Building the Kantorovich potential of four electrons on 13 sites of a triangular lattice

A finite lattice model has four electrons, at most one per site. Along two unit vectors at 60°, the sites are A (2,0), B (3,0), C (4,0), D (1,1), E (2,1), F (3,1), G (4,1), H (0,2), J (1,2), K (2,2), L (0,3), M (1,3), P (1,4):

    A B C
   D E F G
  H J K
   L M
      P

The Coulomb pair energy 120/r is rounded to w = 120, 69, 60, 45, 40, 35, 33 at squared distances r² = 1, 3, 4, 7, 9, 12, 13. The mean occupations are ρ = A 0.2, B 0.2, C 0.4, D 0.5, E 0.5, F 0.4, G 0.4, H 0.2, J 0.1, K 0.2, L 0.4, M 0.2, P 0.3. A plan is a mixture of configurations (lists of occupied sites) with these means, and V is the least mean repulsion of any plan. No quantum state with these occupations has less.

The pair energies are
    B   C   D   E   F   G   H   J   K   L   M   P
A 120  60 120 120  69  45  60  69  60  45  45  33
B     120  69 120 120  69  45  60  69  40  45  35
C          45  69 120 120  35  45  60  33  40  33
D             120  60  40 120 120  69  69  60  40
E                 120  60  69 120 120  60  69  45
F                     120  45  69 120  45  60  45
G                          33  45  69  35  45  40
H                             120  60 120  69  45
J                                 120 120 120  60
K                                      69 120  69
L                                         120  69
M                                             120

Given any potential u on the sites, call a configuration's repulsion minus its sum of u its net energy. If c is the lowest of the 715 net energies, averaging gives V ≥ c + Σ u_i ρ_i. Start from the Hartree potential Σ_{j≠i} w_ij ρ_j, rounded: u = A 281, B 306, C 244, D 257, E 309, F 307, G 229, H 260, J 347, K 316, L 221, M 274, P 184. The lowest is AFJM, with c = 432 − 281 − 307 − 347 − 274 = −777, so V ≥ −777 + 1060.7 = 283.7.

If every lowest configuration has at most k electrons in a set S, but ρ(S) > k, raising u on S by δ gains δ(ρ(S) − k), until a fuller configuration ties. Each step scans many sets for an S with a large gain. It lists the configurations that are lowest, then one that ties with them soonest and its present net energy.
1. S = CDEFGKLMP has ρ = 3.3 but gets 2 from AFJM. BDGM has 3 there, at 328 − 306 − 257 − 229 − 274 = −738, so δ = 39. Now u = (281, 306, 283, 296, 348, 346, 268, 260, 347, 355, 260, 313, 223), c = −855, V ≥ 334.4.
2. S = ABCDEFGHLP has ρ = 3.5 but gets at most 3 from AFJM, BDGM. CEHP has 4 there, at 296 − 283 − 348 − 260 − 223 = −818, so δ = 37. Now u = (318, 343, 320, 333, 385, 383, 305, 297, 347, 355, 297, 313, 260), c = −966, V ≥ 352.9.
3. S = EFGK has ρ = 1.5 but gets 1 from BDGM, CEHP. EFHP has 2 there, at 369 − 385 − 383 − 297 − 260 = −956, so δ = 10. Now u = (318, 343, 320, 333, 395, 393, 315, 297, 347, 365, 297, 313, 260), c = −976, V ≥ 357.9.
4. S = ADE has ρ = 1.2 but gets 1 from BDGM, CEHP, EFHP. DEGM has 2 there, at 394 − 333 − 395 − 315 − 313 = −962, so δ = 14. Now u = (332, 343, 320, 347, 409, 393, 315, 297, 347, 365, 297, 313, 260), c = −990, V ≥ 360.7.
5. S = BCDEFGJKLP has ρ = 3.4 but gets 3 from BDGM, CEHP, DEGM, EFHP. DEGP has 4 there, at 345 − 347 − 409 − 315 − 260 = −986, so δ = 4. Now u = (332, 347, 324, 351, 413, 397, 319, 297, 351, 369, 301, 313, 264), c = −1002, V ≥ 362.3.
6. S = AJKL has ρ = 0.9 but gets none from BDGM, CEHP, DEGM, DEGP, EFHP. ACKL has 3 there, at 327 − 332 − 324 − 369 − 301 = −999, so δ = 3/3 = 1. Now u = (333, 347, 324, 351, 413, 397, 319, 297, 352, 370, 302, 313, 264), c = −1002, V ≥ 363.2.
7. S = BCEFGJKLMP has ρ = 3.1 but gets 3 from ACKL, AEGL, BDGK, BDGM, CDFL, CDKL, CEHP, DEGM, DEGP, EFHP. CEKL has 4 there, at 411 − 324 − 413 − 370 − 302 = −998, so δ = 4. Now u = (333, 351, 328, 351, 417, 401, 323, 297, 356, 374, 306, 317, 268), c = −1014, V ≥ 363.6.
8. S = J has ρ = 0.1 but gets none from ACKL, AEGL, BDGK, BDGM, CDFL, CDKL, CEHP, CEKL, DEGM, DEGP, EFHP. AFJP has 1 there, at 345 − 333 − 401 − 356 − 268 = −1013, so δ = 1. Now u = (333, 351, 328, 351, 417, 401, 323, 297, 357, 374, 306, 317, 268), c = −1014, V ≥ 363.7.

The lowest configurations can now be mixed into ρ, and such a plan attains the bound:
probability | configuration | repulsion | sum of u
0.2 | CDFL | 45 + 120 + 33 + 60 + 69 + 45 = 372 | 1386
0.1 | AEGL | 120 + 45 + 45 + 60 + 60 + 35 = 365 | 1379
0.1 | AFJP | 69 + 69 + 33 + 69 + 45 + 60 = 345 | 1359
0.1 | BDGK | 69 + 69 + 69 + 40 + 69 + 69 = 385 | 1399
0.1 | BDGM | 69 + 69 + 45 + 40 + 60 + 45 = 328 | 1342
0.1 | CEHP | 69 + 35 + 33 + 69 + 45 + 45 = 296 | 1310
0.1 | CEKL | 69 + 60 + 33 + 120 + 60 + 69 = 411 | 1425
0.1 | DEGM | 120 + 40 + 60 + 60 + 69 + 45 = 394 | 1408
0.1 | EFHP | 120 + 69 + 45 + 45 + 45 + 45 = 369 | 1383
Hence V = 0.2·372 + 0.1·365 + 0.1·345 + 0.1·385 + 0.1·328 + 0.1·296 + 0.1·411 + 0.1·394 + 0.1·369 = 363.7, which is 166.67 below the mean field, Σ_{i<j} w_ij ρ_i ρ_j = 530.37. Relative to that 166.67, the gap was 48% initially, 6.5% after step 2, 1.8% after step 4, 0.30% after step 6 and 0.060% after step 7.

A state with this density exceeds V by its mean net energy above c. The next configurations are AGKL (1 above), BEGL (1 above), DEGL (1 above), EGHP (1 above), CDEP (2 above) and CDFM (2 above), which ties with one other. So any state with this density, quantum or classical, whose repulsion is at most 363.8 has at least 90% of its probability on the twelve lowest ones.